Temple's inequality for the Bose–Hubbard model on a triangular prism

The bonds ⟨ij⟩ are 1–2, 1–3, 1–4, 2–3, 2–5, 3–6, 4–5, 4–6, 5–6. N bosons have H = −Σ t(bᵢ†bⱼ + bⱼ†bᵢ) + Σ U nᵢ(nᵢ − 1)/2. Enclose the lowest eigenvalue E₀ for
  (a) N = 3; t = 2; U = 1
  (b) N = 3; t = 1; U = −1

Bounds on energies and overlaps are rounded outwards (lower ones down, upper ones up). Percentages come from the rounded numbers as printed.

(a) Use the symmetric wavefunction ψ of the N positions, labelled by the sites' occupations. A hop from a site with n bosons then carries a factor n. No off-diagonal element is positive, so by Perron–Frobenius some ground state is nonnegative and has every symmetry. Up to the site permutations (1 5 3 4 2 6) and (1 2)(4 5), the amplitudes (with their weights) are ψ₁ on 300000 (6), ψ₂ on 210000 (36), ψ₃ on 200100 (18), ψ₄ on 200010 (36), ψ₅ on 111000 (12), ψ₆ on 110100 (72), ψ₇ on 110001 (36). The weight w counts the configurations that share an amplitude, times N!/Π nᵢ!. H is symmetric for the squared norm Σ wψ², and ⟨H⟩ = Σ wψ(Hψ)/Σ wψ². On the amplitudes, H acts as
  (Hψ)₁ = 3ψ₁ − 12ψ₂ − 6ψ₃
  (Hψ)₂ = −2ψ₁ − 5ψ₂ − 2ψ₄ − 4ψ₅ − 4ψ₆
  (Hψ)₃ = −2ψ₁ − 3ψ₃ − 4ψ₄ − 8ψ₆
  (Hψ)₄ = −2ψ₂ − 2ψ₃ − ψ₄ − 8ψ₆ − 4ψ₇
  (Hψ)₅ = −12ψ₂ − 6ψ₇
  (Hψ)₆ = −2ψ₂ − 2ψ₃ − 4ψ₄ − 6ψ₆ − 4ψ₇
  (Hψ)₇ = −4ψ₄ − 2ψ₅ − 8ψ₆ − 4ψ₇

Delete row and column 6. What is left maps (4, 4, 2, 2, 5, 2) to (−48, −52, −22, −22, −60, −26), so none of its levels is below the smallest entry-by-entry ratio of the second vector to the first (Barta). By interlacing, the second level of these equations is at least β = −13. Then ⟨(H − E₀)(H − β)⟩ ≥ 0 gives E₀ ≥ ⟨H⟩ − σ²/(β − ⟨H⟩), for a state of variance σ² with ⟨H⟩ < β (Temple), while E₀ ≤ ⟨H⟩.

ψ = (1, 1, 1, 1, 1, 1, 1) has Hψ = (−15, −17, −17, −17, −18, −18, −18), and
  ⟨ψ|ψ⟩ = 6 + 36 + 18 + 36 + 12 + 72 + 36 = 216
  ⟨ψ|Hψ⟩ = −90 − 612 − 306 − 612 − 216 − 1296 − 648 = −3780
  ⟨Hψ|Hψ⟩ = 1350 + 10404 + 5202 + 10404 + 3888 + 23328 + 11664 = 66240
So ⟨H⟩ = −3780/216 = −35/2 = −17.5 and σ² = 66240/216 − (3780/216)² ≈ 0.4167. In terms of the three sums, Temple's bound is (β⟨ψ|Hψ⟩ − ⟨Hψ|Hψ⟩)/(β⟨ψ|ψ⟩ − ⟨ψ|Hψ⟩), so E₀ ≥ [−13·(−3780) − 66240]/[−13·216 + 3780] = −475/27 ≥ −17.5926.

ψ = (13, 14, 15, 15, 15, 16, 16) has Hψ = (−219, −250, −259, −265, −264, −278, −282), and
  ⟨ψ|ψ⟩ = 1014 + 7056 + 4050 + 8100 + 2700 + 18432 + 9216 = 50568
  ⟨ψ|Hψ⟩ = −17082 − 126000 − 69930 − 143100 − 47520 − 320256 − 162432 = −886320
  ⟨Hψ|Hψ⟩ = 287766 + 2250000 + 1207458 + 2528100 + 836352 + 5564448 + 2862864 = 15536988
So ⟨H⟩ = −886320/50568 ≤ −17.5272 and σ² = 15536988/50568 − (886320/50568)² ≈ 0.0435. Then E₀ ≥ [−13·(−886320) − 15536988]/[−13·50568 + 886320] ≥ −17.5370. This state's squared overlap with the ground state is at least (β − ⟨H⟩)/(β − E₀) (Eckart), and so by the lower bound at least 0.997.

Hence −17.5370 ≤ E₀ ≤ −17.5272, a gap of 0.056% of the trial energy's depth below the best unsymmetrized configuration (at 0). Numerically (uncertified) E₀ ≈ −17.53028, so the lower bound has 69% of the slack.

(b) Now
  (Hψ)₁ = −3ψ₁ − 6ψ₂ − 3ψ₃
  (Hψ)₂ = −ψ₁ − 4ψ₂ − ψ₄ − 2ψ₅ − 2ψ₆
  (Hψ)₃ = −ψ₁ − 3ψ₃ − 2ψ₄ − 4ψ₆
  (Hψ)₄ = −ψ₂ − ψ₃ − 2ψ₄ − 4ψ₆ − 2ψ₇
  (Hψ)₅ = −6ψ₂ − 3ψ₇
  (Hψ)₆ = −ψ₂ − ψ₃ − 2ψ₄ − 3ψ₆ − 2ψ₇
  (Hψ)₇ = −2ψ₄ − ψ₅ − 4ψ₆ − 2ψ₇

Delete row and column 6. What is left maps (3, 2, 1, 1, 2, 1) to (−24, −16, −8, −7, −15, −6), so β = −8.

ψ = (3, 2, 2, 2, 2, 2, 2) has Hψ = (−27, −21, −21, −20, −18, −18, −18), and
  ⟨ψ|ψ⟩ = 54 + 144 + 72 + 144 + 48 + 288 + 144 = 894
  ⟨ψ|Hψ⟩ = −486 − 1512 − 756 − 1440 − 432 − 2592 − 1296 = −8514
  ⟨Hψ|Hψ⟩ = 4374 + 15876 + 7938 + 14400 + 3888 + 23328 + 11664 = 81468
So ⟨H⟩ = −8514/894 = −1419/149 ≤ −9.5234 and σ² = 81468/894 − (8514/894)² ≈ 0.4307. Then E₀ ≥ [−8·(−8514) − 81468]/[−8·894 + 8514] = −2226/227 ≥ −9.8062.

ψ = (15, 11, 11, 10, 10, 9, 9) has Hψ = (−144, −107, −104, −96, −93, −87, −84), and
  ⟨ψ|ψ⟩ = 1350 + 4356 + 2178 + 3600 + 1200 + 5832 + 2916 = 21432
  ⟨ψ|Hψ⟩ = −12960 − 42372 − 20592 − 34560 − 11160 − 56376 − 27216 = −205236
  ⟨Hψ|Hψ⟩ = 124416 + 412164 + 194688 + 331776 + 103788 + 544968 + 254016 = 1965816
So ⟨H⟩ = −205236/21432 ≤ −9.5761 and σ² = 1965816/21432 − (205236/21432)² ≈ 0.0208. Then E₀ ≥ [−8·(−205236) − 1965816]/[−8·21432 + 205236] ≥ −9.5894. This state's squared overlap with the ground state is at least 0.991.

Hence −9.5894 ≤ E₀ ≤ −9.5761, a gap of 0.20% of the trial energy's depth below the best unsymmetrized configuration (at −3). Numerically E₀ ≈ −9.5786, so the lower bound has 81% of the slack.